A strict-correlation bound on the ground state of four electrons hopping on 7 sites of a Lieb lattice

A finite lattice model has four spin-polarized electrons, at most one per site. The sites are A (2,0), B (0,1), C (1,1), D (2,1), E (3,1), F (2,2), G (2,3):

      A
  B C D E
      F
      G

The Coulomb pair energy 120/r is rounded to w = 120, 85, 60, 54, 42, 40 at squared distances r² = 1, 2, 4, 5, 8, 9. A uniform field, adding 24 per unit of the first coordinate, gives the rounded site energies v = A 48, B 0, C 24, D 48, E 72, F 48, G 48. With n_i counting the particles on site i, the Hamiltonian is Ĥ = T + Σ v_i n_i + W, where W is the total repulsion and T hops with amplitude −t = −10 along the bonds AD, BC, CD, DE, DF, FG. E₀ is its lowest eigenvalue.

Bounds are rounded outwards (lower ones down, upper ones up). Gaps come from the printed numbers.

The pair energies are
   B   C   D   E   F   G
A 54  85 120  85  60  40
B    120  60  40  54  42
C        120  60  85  54
D            120 120  60
E                 85  54
F                    120

Upper bounds. Without hopping, the best configuration (list of occupied sites) is ABEG, with repulsion 54 + 85 + 40 + 40 + 42 + 54 = 315 and site energy 168, so E₀ ≤ 483. A trial vector from diagonalizing 35 states gives E₀ ≤ 475.991, with ⟨n⟩ = A 0.98, B 0.99, C 0.02, D 0.09, E 0.92, F 0.03, G 0.98 (rounding makes them total 4.01). Gaps are relative to the 7.009 that hopping gains.

Lower bounds. For any potential u, Ĥ = (T + Σ (v_i + u_i) n_i) + (W − Σ u_i n_i). The first part describes free fermions, and is at least the sum of its lowest filled levels, which are rounded down here. The second is classical, and is at least its minimum over the 35 configurations.
1. Take u = 0. The filled levels sum to −3.885 + 22.084 + 34.521 + 42.234 = 94.954. The classical minimum is 315, at ABEG. So E₀ ≥ 409.954 (gap 942%).
2. Take u = −v, which leaves bare hopping. The filled levels sum to −21.358 − 10.000 − 6.622 + 0.000 = −37.980. The classical minimum is 315 + 168 = 483, at ABEG. So E₀ ≥ 445.020 (gap 442%).
3. Take the mean field of the trial occupations, Σ_{j≠i} w_ij ⟨n_j⟩, rounded and shifted: u = (45, 0, 184, 212, 50, 181, 1). The filled levels sum to −0.481 + 48.444 + 92.385 + 121.286 = 261.634. The classical minimum is 590 − 627 = −37, at CDEF. So E₀ ≥ 224.634 (gap 3586%).
4. Maximize over u, which is Kohn–Sham theory with the strictly correlated functional, and round: u = (13, 5, 68, 69, 8, 63, 0). The filled levels sum to 3.853 + 46.409 + 58.950 + 77.292 = 186.504. The classical minimum is 376 − 87 = 289, at ABDG (tied with ABEF, ABEG, ABFG, ACEG and BCEG). So E₀ ≥ 475.504 (gap 6.9%).

Before u is rounded, mixtures of the free ground states and of the classical minima share one density, A 0.97, B 0.99, C 0.04, D 0.11, E 0.89, F 0.03, G 0.98 (uncertified; rounding makes them total 4.01). The determinant of the filled levels is itself a trial state, with energy at most 476.4. The gap of 0.487 has two sources: the trial vector lies 0.189 above step 4's sum of levels and 0.298 above its classical minimum. Eight of the vector's likeliest configurations are
configuration | repulsion W | Σu | W − Σu above its minimum | probability
ABEG | 54 + 85 + 40 + 40 + 42 + 54 = 315 | 26 | 0 | 0.867
ABDG | 54 + 120 + 40 + 60 + 42 + 60 = 376 | 87 | 0 | 0.065
BDEG | 60 + 40 + 42 + 120 + 60 + 54 = 376 | 82 | 5 | 0.023
ABEF | 54 + 85 + 60 + 40 + 54 + 85 = 378 | 89 | 0 | 0.021
ACEG | 85 + 85 + 40 + 60 + 54 + 54 = 378 | 89 | 0 | 0.011
ABFG | 54 + 60 + 40 + 54 + 42 + 120 = 370 | 81 | 0 | 0.0049
ABCG | 54 + 85 + 40 + 120 + 42 + 54 = 395 | 86 | 20 | 0.0047
BCEG | 120 + 40 + 42 + 60 + 54 + 54 = 370 | 81 | 0 | 0.0016

Changing the hopping, with u optimized anew and each gap relative to that hopping's gain:
t | E₀ ≥, with u = 0 | E₀ ≥, best u | E₀ ≤ | gap
2 | 430.3 | 482.71532 | 482.71684 | 0.54%
8 | 415.2 | 478.235 | 478.489 | 5.6%
10 | 409.9 | 475.504 | 475.991 | 6.9%
20 | 382.2 | 454.78 | 457.09 | 8.9%
80 | 180.8 | 260.05 | 270.87 | 5.1%
200 | −272.1 | −179.80 | −166.20 | 2.1%